Effective mass along ∇z from the ground state's density, in a body-centred tetragonal lattice with space group I4̄m2

In the infinite continuum, H = −∇² + (∇²√ρ)/√ρ has ground state √ρ, where

ρ = 1 − 0.35 C₁ − 0.2 C₂ − 0.2 C₃
C₁ = cos x cos y
C₂ = cos x cos z + cos y cos z
C₃ = cos x sin z − cos y sin z

The coordinates are the phases of the reciprocal basis vectors, in which ∇² = ∂x² + ∂y² + 1.5∂z². For small k along ∇z the lowest band is φ|k|². Bound φ = m/m*, which is also a mean-field condensate's superfluid fraction at this density.

Bounds are rounded outwards (lower ones down, upper ones up). Percentages come from the printed numbers.

For periodic u, the state √ρ exp(iκ(z + u)) has energy κ²J, where J = ⟨ρ|∇(z + u)|²⟩ is a mean over the cell. The best u is exact to order κ², so φ = min J/1.5. Subdividing the cell proves 0.24 ≤ ρ ≤ 1.76, so φ ≥ 0.24. By Cauchy–Schwarz, any conserved current also gives a lower bound. A uniform one gives φ ≥ 1/⟨1/ρ⟩ ≥ 0.91, and straight streamlines (Leggett) the mean of each line's harmonic mean, φ ≥ 0.95. At fixed z, ρ averages to 1, so no u(z) improves on φ ≤ 1.

Any u has a residual r = ∇·ρ∇(z + u), and correcting it would lower J by exactly ⟨r (−∇·ρ∇)⁻¹ r⟩. Replacing ρ there by its extremes puts the minimum between J − R/0.24 and J − R/1.76, where R = ⟨r (−∇²)⁻¹ r⟩. These nine waves are needed, with −∇²f = tf:

wave | t | mean square
f₁ = cos x cos z − cos y cos z | 2.5 | 1/2
f₂ = cos x sin z + cos y sin z | 2.5 | 1/2
f₃ = cos 2x − cos 2y | 4 | 1
f₄ = sin 2z | 6 | 1/2
f₅ = cos 2x cos y cos z − cos x cos 2y cos z | 6.5 | 1/4
f₆ = cos 2x cos y sin z + cos x cos 2y sin z | 6.5 | 1/4
f₇ = cos x cos y sin 2z | 8 | 1/8
f₈ = cos 2x cos 2z − cos 2y cos 2z | 10 | 1/2
f₉ = cos 2x sin 2z + cos 2y sin 2z | 10 | 1/2

∇z·∇C₁ = 0, ∇z·∇C₂ = −1.5 f₂ and ∇z·∇C₃ = 1.5 f₁. So u = 0 has r = −0.3 f₁ + 0.3 f₂ and R = 0.3²×(1/2)/2.5 + 0.3²×(1/2)/2.5 ≈ 0.03600, giving 0.900 ≤ φ ≤ 0.987, which gains nothing from below. Next vary u in f₁ and f₂.

−∇·(C₁∇f₁) = −(3/4) f₁ + (7/4) f₅
−∇·(C₂∇f₁) = (1/2) f₃ + (5/4) f₈
−∇·(C₃∇f₁) = (3/2) f₄ − 4 f₇ + (5/4) f₉
−∇·(C₁∇f₂) = (3/4) f₂ + (7/4) f₆
−∇·(C₂∇f₂) = (3/2) f₄ + 4 f₇ + (5/4) f₉
−∇·(C₃∇f₂) = (1/2) f₃ − (5/4) f₈

With coefficients c₁ and c₂, J = 1.5 + 0.3 c₁ − 0.3 c₂ + 1.38125 c₁² + 1.11875 c₂². Near its minimum, u = −0.11 f₁ + 0.13 f₂ has J ≈ 1.46362 and
r = 0.003875 f₁ + 0.009125 f₂ + 0.002 f₃ + 0.006 f₄ − 0.067375 f₅ + 0.079625 f₆ + 0.192 f₇ − 0.06 f₈ + 0.005 f₉.
Then R ≈ 0.00120 (its largest parts being 48% from f₇, 20% from f₆ and 15% from f₈), so 0.9724 ≤ φ ≤ 0.9753. The best u has the symmetry of ∇z·∇ρ, and all such waves up to a cutoff give:

symmetrized waves in u | J/1.5 ≤ | φ ≥ | φ ≤ | width/(1 − φ) | time
2 with t ≤ 2.5 | 0.9758 | 0.9723 | 0.9753 | 12% | 1 ms
6 with t ≤ 6.5 | 0.9755 | 0.9730 | 0.9752 | 8.7% | 0.9 ms
17 with t ≤ 14.5 | 0.974791 | 0.974679 | 0.974776 | 0.38% | 0.9 ms
41 with t ≤ 26.5 | 0.9747572 | 0.9747509 | 0.9747563 | 0.021% | 1 ms
94 with t ≤ 50.5 | 0.97475503 | 0.97475489 | 0.97475502 | 0.00051% | 2 ms

So 1.02589879 ≤ m*/m ≤ 1.02589894. Second order in ρ − 1 gives 1 − 0.03600/1.5, which is provably too high, by about 4.9% of 1 − φ. Along ∇x, φ lies in [0.9754, 0.9755], so that direction is lighter.

Changing the modulation gives:

ρ | second order | certified φ
1 − 0.175 C₁ − 0.1 C₂ − 0.1 C₃ | 0.9940 | [0.9939, 0.9940]
1 − 0.2 C₂ − 0.2 C₃ | 0.9760 | [0.9754, 0.9755]
1 − 0.35 C₁ − 0.2 C₃ | 0.9880 | [0.9889, 0.9890]
1 − 0.35 C₁ − 0.2 C₂ | 0.9880 | [0.9859, 0.9860]